Classical spins with compass terms on the 1/5-depleted square lattice, with J₁, J₁′, K₁′ and J₂

The infinite 1/5-depleted square lattice consists of the integer points (x, y) with x + 2y not divisible by 5, with metric R² = x² + y². Each site has a classical unit vector S in three dimensions, and each pair of class 1 has the energy J₁ S·S′, each pair of class 1′ has the energy J₁′ S·S′ + K₁′(n·S)(n·S′) and each pair of class 2 has the energy J₂ S·S′. For the separation (x, y) from S to S′, n is the shortest integer vector along (x, y, 0).

class | R² | example | pairs per site
1 | 1 | (1,0) to (2,0) | 1
1′ | 1 | (0,1) to (1,1) | 1/2
2 | 2 | (1,0) to (0,1), ends share no class-1 neighbours | 1

Bound the ground-state energy per site, E₀, for (J₁, J₁′, K₁′, J₂) = (4, 2, −1, 2), (3, 1, 2, −2), (−2, 1, −2, −2) and (−2, 2, −3, 1).

Decimal bounds are rounded outwards (lower ones down, upper ones up). Gaps come from the printed bounds.

The Luttinger–Tisza method relaxes |S| = 1 on every site to ⟨|S|²⟩ = 1 on average. The energy is then a quadratic form in Fourier modes, so E₀ ≥ min λ(k), where λ is the lowest eigenvalue of Λ = ½ Σ M e^(ik·r), summed over the separations r from one sublattice to another, with M the matrix of a bond S·MS′. Here k·r = ux + vy, and the sublattices are those of (0,1), (0,2), (1,0) and (1,1). The nonzero upper entries are
Λ(1x,2x) = Λ(1y,2y) = Λ(1z,2z) = Λ(3x,4x) = Λ(3y,4y) = Λ(3z,4z) = (1/2)J₁ e^(iv) + (1/2)J₂ e^(i(−u−v))
Λ(1x,3x) = Λ(1y,3y) = Λ(1z,3z) = Λ(2x,4x) = Λ(2y,4y) = Λ(2z,4z) = (1/2)J₁ e^(−iu) + (1/2)J₂ e^(i(u−v))
Λ(1x,4x) = (1/2)J₁′ e^(iu) + (1/2)K₁′ e^(iu)
Λ(1y,4y) = Λ(1z,4z) = (1/2)J₁′ e^(iu)
Λ(2x,3x) = Λ(2z,3z) = (1/2)J₁′ e^(iv)
Λ(2y,3y) = (1/2)J₁′ e^(iv) + (1/2)K₁′ e^(iv)

Symmetric points of the zone, with some exact eigenvalues, are:
k₁ = (0°, 0°): (J₁′ − 2J₁ − 2J₂)/2, (−J₁′ − K₁′)/2 (×2), −J₁′/2 (×4), (2J₁ + J₁′ + 2J₂)/2, and four more
k₂ = (36°, 72°)
k₃ = (108°, 36°): (2J₁ − J₁′ − 2J₂)/2, (2J₂ − 2J₁ − J₁′)/2, J₁′/2 (×4), (J₁′ + K₁′)/2 (×2), and four more

For (4, 2, −1, 2), the largest singular value of M is 4 in class 1, 2 in class 1′ and 2 in class 2, so term by term E₀ ≥ −4 − (1/2)·2 − 2 = −7.
In floating point, λ = −5.2552, −4.3197, −3 at the symmetric points. The least found is −5.2552, at k₁. A grid of N steps along each reciprocal period misses at most B(2π/N)²/8, where B sums bounds on Λ's second derivatives in those phases. With B = 48/25, the grids N = 8, 64, 8192 (refined only where needed, in interval arithmetic) each have the least λ = −5.2552, and so prove E₀ ≥ −5.41, −5.2576, −5.2553, in 0.5 s.
Coplanar spins with periods (2,−1), (1,2), pointing along [−1384,−1443,0] at (1,0), (0,2); [1443,1384,0] at (0,1), (1,1), have energies per site, coupling by coupling, of (−3.9965, 1, −0.2604, −1.9983) and E ≤ −5.2552. So −5.2553 ≤ E₀ ≤ −5.2552. Relative to the size of the upper bound, the gaps were 33% (terms) and 0.0019% (Luttinger–Tisza, all from the grid and rounding).

For (3, 1, 2, −2), the largest singular value of M is 3 in class 1, 3 in class 1′ and 2 in class 2, so term by term E₀ ≥ −3 − (1/2)·3 − 2 = −13/2.
Here λ = −3/2, −3.6623, −6.0249 at the symmetric points. The least found is −6.0249, at k₃. With B = 47/25, the grids N = 8, 64, 8192 each have the least λ = −6.02494, and so prove E₀ ≥ −6.17, −6.0273, −6.0250.
Coplanar spins, optimized in the 8-site cell with periods (3,1), (−1,3) (directions not listed), have energies (−2.98509, −1/2, −0.54979, −1.99006) and E ≤ −6.0249. So −6.0250 ≤ E₀ ≤ −6.0249. The gaps were 7.9% (terms) and 0.0017% (Luttinger–Tisza, all from the grid and rounding).

For (−2, 1, −2, −2), the largest singular value of M is 2 in class 1, 1 in class 1′ and 2 in class 2, so term by term E₀ ≥ −2 − (1/2)·1 − 2 = −9/2.
Here λ = −4.0311, −5/2, −1/2 at the symmetric points. The least found is −4.0311, at k₁. With B = 34/25, the grids N = 8, 64, 8192 each have the least λ = −4.0311, and so prove E₀ ≥ −4.14, −4.0328, −4.0312.
Coplanar spins with periods (2,−1), (1,2), pointing along [−1324,−1499,0] at (1,0), (0,2); [−1499,−1324,0] at (0,1), (1,1), have energies (−1.98469, 1/2, −0.56175, −1.98469) and E ≤ −4.0311. So −4.0312 ≤ E₀ ≤ −4.0311. The gaps were 12% (terms) and 0.0025% (Luttinger–Tisza, all from the grid and rounding).

For (−2, 2, −3, 1), the largest singular value of M is 2 in class 1, 2 in class 1′ and 1 in class 2, so term by term E₀ ≥ −2 − (1/2)·2 − 1 = −4.
Here λ = −1, −2.7656, −4 at the symmetric points. The least found is −4, at k₃.
Collinear spins with periods (3,1), (−1,3), pointing along [0,0,−1] at (1,0), (2,0), (1,1), (2,1); [0,0,1] at (0,1), (0,2), (3,0), (2,2), have energies (−2, −1, 0, −1) and E = −4. So E₀ = −4.